A quantum Hall bilayer at total filling 1/4 of the lowest Landau level, with bare Coulomb repulsion

Spin-polarized electrons, half in each of two infinite planes, are confined to the lowest Landau level, at total filling ν = 1/4, with no tunnelling. Lengths are in magnetic lengths ℓ, and energies in e²/ℓ. The pair potential is v(r) = 1/r, with transform v̂(k) = 2π/k. Between the layers it is v_o = v(√(r² + d²)), for separations d = 0.5, 1.5 and 4. We bound ε, the least interaction energy per particle less the uniform mean field, in this projected model.

Bounds are rounded outwards: lower ones and their terms down, and upper ones (the trial states' energies) up. Gaps and percentages come from the printed numbers.

A particle has on average aₘ ≥ 0 partners of relative angular momentum m in its own layer, and bₘ ≥ 0 in the other. The guiding centres Rⱼ have three nonnegative structure factors s = ⟨|Σⱼσⱼ exp(ik·Rⱼ)|²⟩/N, averaged over angles. In s₊, σ = 1 and the mean density's peak is removed; in s₋, σ = ±1 by layer; and in sₓ, σ flips the layer. With [f] = ∫s f exp(−x/2) dx, x = k² and Laguerre's Lₘ(x),

aₘ = 1/4 − 2(−1)ᵐ + ([Lₘ]₊ + [Lₘ]₋)/2, bₘ = 1/4 + ([Lₘ]₊ − [Lₘ]₋)/2, [Lₘ]ₓ = (−1)ᵐ(2 − bₘ).

The last relation holds because swapping a pair's labels is, by the statistics, swapping its positions. Likewise aₘ = 0 for even m. With U_± = (v̂ ± v̂_o)/(8π), ε = ε₀ + ([U₊]₊ + [U₋]₋)/2, where ε₀ = −½∫(U₊ + U₋) exp(−x/2) dx = −0.62666, rounded down. Since s ≥ 0, any W ≤ U has [W] ≤ [U], and any Y ≥ 0 has [Y] ≥ 0. A certificate is a W whose moment the constraints bound from below. Interval arithmetic proves each inequality for all x > 0.

d = 0.5.
W₊ = 0.307L₀ + 0.052L₁ = 0.359 − 0.052x ≤ U₊
W₋ = 0.096L₀ + 0.007L₁ = 0.103 − 0.007x ≤ U₋

x | 0.5 | 1 | 2 | 2.7 | 4 | 7 | 10 | 15
U₊ | 0.6018 | 0.4016 | 0.2639 | 0.2190 | 0.1710 | 0.1197 | 0.0953 | 0.0739
W₊ | 0.3330 | 0.3070 | 0.2550 | 0.2186 | 0.1510 | −0.0050 | −0.1610 | −0.4210
U₋ | 0.1053 | 0.0984 | 0.0896 | 0.0852 | 0.0790 | 0.0693 | 0.0628 | 0.0552
W₋ | 0.0995 | 0.0960 | 0.0890 | 0.0841 | 0.0750 | 0.0540 | 0.0330 | −0.0020

So [W₊]₊ + [W₋]₋ = 0.688 − 0.718ν + 0.211b₀ + 0.059a₁ + 0.045b₁, and ε ≥ −0.62666 + 0.25425 = −0.37241.

d = 1.5.
W₊ = 0.23L₀ + 0.04L₁ = 0.27 − 0.04x ≤ U₊
W₋ = 0.18L₀ + 0.03L₁ = 0.21 − 0.03x ≤ U₋

x | 0.5 | 1 | 2 | 2.7 | 4 | 7 | 10 | 15
U₊ | 0.4760 | 0.3058 | 0.1980 | 0.1651 | 0.1312 | 0.0963 | 0.0797 | 0.0647
W₊ | 0.2500 | 0.2300 | 0.1900 | 0.1620 | 0.1100 | −0.0100 | −0.1300 | −0.3300
U₋ | 0.2311 | 0.1942 | 0.1556 | 0.1392 | 0.1188 | 0.0927 | 0.0784 | 0.0644
W₋ | 0.1950 | 0.1800 | 0.1500 | 0.1290 | 0.0900 | 0 | −0.0900 | −0.2400

So [W₊]₊ + [W₋]₋ = 0.68 − 0.54ν + 0.05b₀ + 0.07a₁ + 0.01b₁, and ε ≥ −0.62666 + 0.27250 = −0.35416.

d = 4.
W₊ = 0.256L₀ + 0.0605L₁ + 0.0185L₂ + 0.0065L₃ = 0.3415 − 0.117x + 0.038x²/2 − 0.0065x³/6 ≤ U₊
W₋ = 0.254L₀ + 0.0615L₁ + 0.0195L₂ + 0.0075L₃ = 0.3425 − 0.123x + 0.042x²/2 − 0.0075x³/6 ≤ U₋
Y = 0.002L₀ − 0.001L₁ + 0.001L₂ − 0.001L₃ = 0.001 + 0.002x − 0.002x²/2 + 0.001x³/6 ≥ 0

x | 0.5 | 1 | 1.4 | 1.6 | 3.9 | 7 | 7.4 | 10
U₊ | 0.3745 | 0.2546 | 0.2131 | 0.1989 | 0.1266 | 0.0945 | 0.0919 | 0.0791
W₊ | 0.2876 | 0.2424 | 0.2120 | 0.1985 | 0.1099 | 0.0819 | 0.0771 | −0.0118
U₋ | 0.3327 | 0.2454 | 0.2094 | 0.1964 | 0.1265 | 0.0945 | 0.0919 | 0.0791
W₋ | 0.2861 | 0.2393 | 0.2080 | 0.1943 | 0.1081 | 0.0818 | 0.0757 | −0.0375
Y | 0.0018 | 0.0022 | 0.0023 | 0.0023 | 0.0035 | 0.0232 | 0.0286 | 0.0877

So [W₊]₊ + [W₋]₋ − [Y]ₓ = 0.814 − 0.683ν + 0.004b₀ + 0.122a₁ + 0.014a₃, and ε ≥ −0.62666 + 0.32162 = −0.30504.

Upper bounds come from Hartree–Fock states. In a coherent one every electron is in the layers' even superposition, and in a staggered one each layer has its own shifted copy of the pattern.

State | d = 0.5 | d = 1.5 | d = 4
coherent uniform occupation | −0.1331 | −0.1105 | −0.0931
coherent stripes | −0.2892 (period 4.7) | −0.2528 (period 4.8) | −0.2099 (period 4.8)
coherent triangular Wigner crystal | −0.3229 | −0.2818 | −0.2319
coherent triangular crystal of 2-particle bubbles | −0.2664 | −0.2376 | −0.2001
staggered stripes | −0.2879 (period 9.2) | −0.2505 (period 8.3) | −0.2287 (period 6.3)
staggered triangular Wigner crystal | −0.3072 | −0.2813 | −0.2650
staggered square Wigner crystal | −0.3215 | −0.2891 | −0.2650

Optimized lower bounds follow, first from the pair constraints up to a given m, and last with one group of them left out.

Constraints | d = 0.5 | d = 1.5 | d = 4 | Time
s ≥ 0 alone | −0.6267 | −0.6267 | −0.6267 | –
m ≤ 1 | −0.3715 | −0.3464 | −0.3374 | 0.08 s
m ≤ 3 | −0.3490 | −0.3153 | −0.2959 | 0.1 s
m ≤ 5 | −0.3455 | −0.3080 | −0.2817 | 0.2 s
m ≤ 7 | −0.3454 | −0.3066 | −0.2763 | 0.2 s
m ≤ 11 | −0.3453 | −0.3065 | −0.2740 | 0.3 s
m ≤ 15 | −0.3451 | −0.3063 | −0.2739 | 0.4 s
m ≤ 19 | −0.3450 | −0.3061 | −0.2739 | 0.7 s
m ≤ 19 without the statistics' zeros | −0.3450 | −0.3061 | −0.2739 | –
m ≤ 18 without aₘ ≥ 0 | −0.4195 | −0.4033 | −0.4008 | –
m ≤ 19 without bₘ ≥ 0 | −0.4679 | −0.3373 | −0.2760 | –
m ≤ 19 without sₓ ≥ 0 | −0.3450 | −0.3061 | −0.2739 | –

With gaps relative to the best trial energy:
At d = 0.5, −0.3450 ≤ ε ≤ −0.3229 (6.8%).
At d = 1.5, −0.3061 ≤ ε ≤ −0.2891 (5.9%).
At d = 4, −0.2739 ≤ ε ≤ −0.2650 (3.4%).

The first amplitudes at the relaxations' optima are uncertified, and 0 means under 0.0005.

m | 0 | 1 | 2 | 3 | 4 | 5 | 6 | 7
pseudopotential Vₘ in a layer | 0.886 | 0.443 | 0.332 | 0.277 | 0.242 | 0.218 | 0.200 | 0.186
d = 0.5, Vₘ across | 0.683 | 0.424 | 0.326 | 0.274 | 0.240 | 0.217 | 0.199 | 0.185
d = 0.5, aₘ | 0 | 0 | 0 | 0 | 0 | 0 | 0 | 1.37
d = 0.5, bₘ | 0 | 0 | 0 | 0 | 0 | 0 | 1.32 | 3.33
d = 1.5, Vₘ across | 0.449 | 0.347 | 0.289 | 0.252 | 0.225 | 0.206 | 0.191 | 0.178
d = 1.5, aₘ | 0 | 0 | 0 | 0 | 0 | 0 | 0 | 0
d = 1.5, bₘ | 0 | 0 | 0 | 0 | 0 | 0 | 3.10 | 1.34
d = 4, Vₘ across | 0.226 | 0.208 | 0.193 | 0.181 | 0.170 | 0.162 | 0.154 | 0.147
d = 4, aₘ | 0 | 0 | 0 | 0 | 0 | 0 | 0 | 0
d = 4, bₘ | 0 | 0 | 0 | 0 | 0 | 2.87 | 0.45 | 0